Zero-range trimers of one atom each of ¹⁷⁴Yb, ¹³³Cs and ⁸⁷Rb

One atom each of ¹⁷⁴Yb, ¹³³Cs and ⁸⁷Rb are at rest in the continuum, with orbital angular momentum L = 0. Units are such that ħ²/2m = 1/2, 87/133 and 1. The ¹⁷⁴Yb–¹³³Cs, ¹⁷⁴Yb–⁸⁷Rb and ¹³³Cs–⁸⁷Rb pairs have zero-range s-wave forces, which act only while the third particle's wave number q is below Λ = 1. The scattering length is a₁ = −20, −100, −1000, ∞, 5000, 200 or 40 for the first, with a₂ = ∞ and a₃ = ∞. Enclose the trimers' energies E = −B.

Bounds and ranges are rounded outwards (lower ends down, upper ends up), with λ and each entry of Schur's maximum rounded up. Percentage excesses and successive ratios come from the printed bounds.

Counting levels. Below the dimer threshold, the number of levels under −B equals the number of eigenvalues above 1 of the Skorniakov–Ter-Martirosian kernel K(q, q′) on 0 < q < Λ (Birman–Schwinger). With k = ħ²/2m, a pair ij and its spectator l have kinetic energy κp² + νq², where κ = kᵢ + kⱼ and ν = kₗ + kᵢkⱼ/κ, and d(q) is the pair's inverse scattering amplitude. Passing a particle k from a pair κ to a pair κ′ contributes w/(π sin φ) times the Legendre function Q₀(z) = artanh(1/z), where sin φ = k/√(κκ′) and w counts the exchanges:
¹⁷⁴Yb–¹³³Cs has κ ≈ 1.154 and ν ≈ 1.283, so d₁(q) = √(1.112q² + 0.8664B) − 1/a₁;
¹⁷⁴Yb–⁸⁷Rb has κ = 3/2 and ν ≈ 0.9875, so d₂(q) = √(0.6583q² + (2/3)B) − 1/a₂;
¹³³Cs–⁸⁷Rb has κ = 220/133 and ν ≈ 0.8955, so d₃(q) = √(0.5413q² + 0.6045B) − 1/a₃;
w = 1 and sin φ ≈ 0.3800 give K₁₂ ≈ 0.8376 Q₀[((3/2)q² + 1.154q′² + B)/(qq′)]/√(d₁(q) d₂(q′));
w = 1 and sin φ ≈ 0.4734 give K₁₃ ≈ 0.6724 Q₀[((220/133)q² + 1.154q′² + B)/((174/133)qq′)]/√(d₁(q) d₃(q′));
w = 1 and sin φ ≈ 0.6348 give K₂₃ ≈ 0.5014 Q₀[((220/133)q² + (3/2)q′² + B)/(2qq′)]/√(d₂(q) d₃(q′)).
K is symmetric, and its other blocks vanish. These decimals are rounded, and everything is calculated from the unrounded κ, ν and sin φ.

Scale invariance. At B = 1/a = 0 and without the cut-off, each block multiplies q^(is − 1/2) by 2w sinh(φs)/[s sin 2φ cosh(πs/2)], with q measured in units of √κ. At s = 0 these form the matrix [0, 1.1090, 1.1827; 1.1090, 0, 1.4022; 1.1827, 1.4022, 0], whose top eigenvalue is at most λ = 2.467. It falls to 1 at s₀ ∈ [1.02540, 1.02541], so when every a is infinite there is an Efimov tower, with energy ratios tending to exp(2π/s₀) ≈ 458.3. Since Q₀ is positive and falls as B grows, Schur's test rules out levels below −B if d(q) ≥ λq√(ν/κ) for all q < Λ. Take a₁ = 200, where the threshold is at B ≈ 2.885×10⁻⁵. The worst q is Λ, so B ≤ max of κ(λΛ√(ν/κ) + 1/a)² − νΛ², that is of 6.56, 5.03 and 4.56.

Sharper tests. A trace of K² or K⁴ below 1 also excludes levels. For two-sided bounds, K is interpolated at n Gauss points on each of about 6 panels (more at shallower depths). Analyticity bounds the error in the Hilbert–Schmidt norm by a δ ∝ 3⁻ⁿ, and no eigenvalue moves by more. For the lowest level:
test | B ≥ | B ≤ | its excess over the best lower bound | time
Schur's test | – | 6.56 | 13374% | <0.01 s
tr K² < 1 | – | 0.105 | 116% | 0.1 s
tr K⁴ < 1 | – | 0.0557 | 14% | 0.1 s
n = 7, δ ≈ 0.063 | 0.024 | 0.068 | 40% | 0.2 s
n = 10, δ ≈ 0.0023 | 0.0480 | 0.0493 | 1.3% | 0.2 s
n = 14, δ ≈ 2.9×10⁻⁵ | 0.048680 | 0.048696 | 0.017% | 0.2 s
n = 19, δ ≈ 1.2×10⁻⁷ | 0.04868777 | 0.04868795 | 0.00037% | 0.3 s
At that level K's largest eigenvalues in size are about 1.000, −0.571, −0.430, 0.196 and −0.117; all but the 1 are slack in the traces. The leading eigenvector is 30% ¹⁷⁴Yb–¹³³Cs, 34% ¹⁷⁴Yb–⁸⁷Rb and 36% ¹³³Cs–⁸⁷Rb. As the depth below threshold shrinks, the three highest eigenvalues rise (uncertified; the trace runs over all, unrounded):
depth | first | second | third | tr K²
5 | 0.0462 | 0.00021 | 1.4×10⁻⁶ | 0.003230
0.5 | 0.3918 | 0.0234 | 0.00166 | 0.2327
0.05 | 0.9934 | 0.1925 | 0.0376 | 1.549
0.005 | 1.459 | 0.4925 | 0.1547 | 3.620
0.0005 | 1.765 | 0.8134 | 0.3351 | 5.905
5×10⁻⁶ | 2.085 | 1.256 | 0.6495 | 9.773
5×10⁻⁸ | 2.144 | 1.335 | 0.7050 | 10.65

The spectrum, with n = 19 (14 for the last column) and up to five levels. Depths are measured from the threshold.
a₁ | threshold B | depths of the levels | any other is shallower than
−20 | 0 | [0.04175, 0.04176]; [1.009×10⁻⁵, 1.011×10⁻⁵] | 1×10⁻⁹
−100 | 0 | [0.04665, 0.04666]; [5.577×10⁻⁵, 5.578×10⁻⁵]; [2.026×10⁻⁹, 2.028×10⁻⁹] | 1×10⁻⁹
−1000 | 0 | [0.04786, 0.04787]; [9.589×10⁻⁵, 9.590×10⁻⁵]; [6.678×10⁻⁸, 6.680×10⁻⁸] | 1×10⁻⁹
∞ | 0 | [0.047997, 0.047998]; [0.00010230, 0.00010231]; [2.2320×10⁻⁷, 2.2322×10⁻⁷] | 1×10⁻⁹
5000 | 4.617×10⁻⁸ | [0.04802, 0.04803]; [0.0001035, 0.0001036]; [2.516×10⁻⁷, 2.517×10⁻⁷] | 1×10⁻⁹
200 | 2.885×10⁻⁵ | [0.04865, 0.04866]; [0.0001145, 0.0001146] | 3×10⁻⁹
40 | 0.0007213 | [0.05086, 0.05087] | 7×10⁻⁸
At a = ∞ successive ratios lie in [469.1, 469.2] and [458.2, 458.4], against the limit of about 458.3.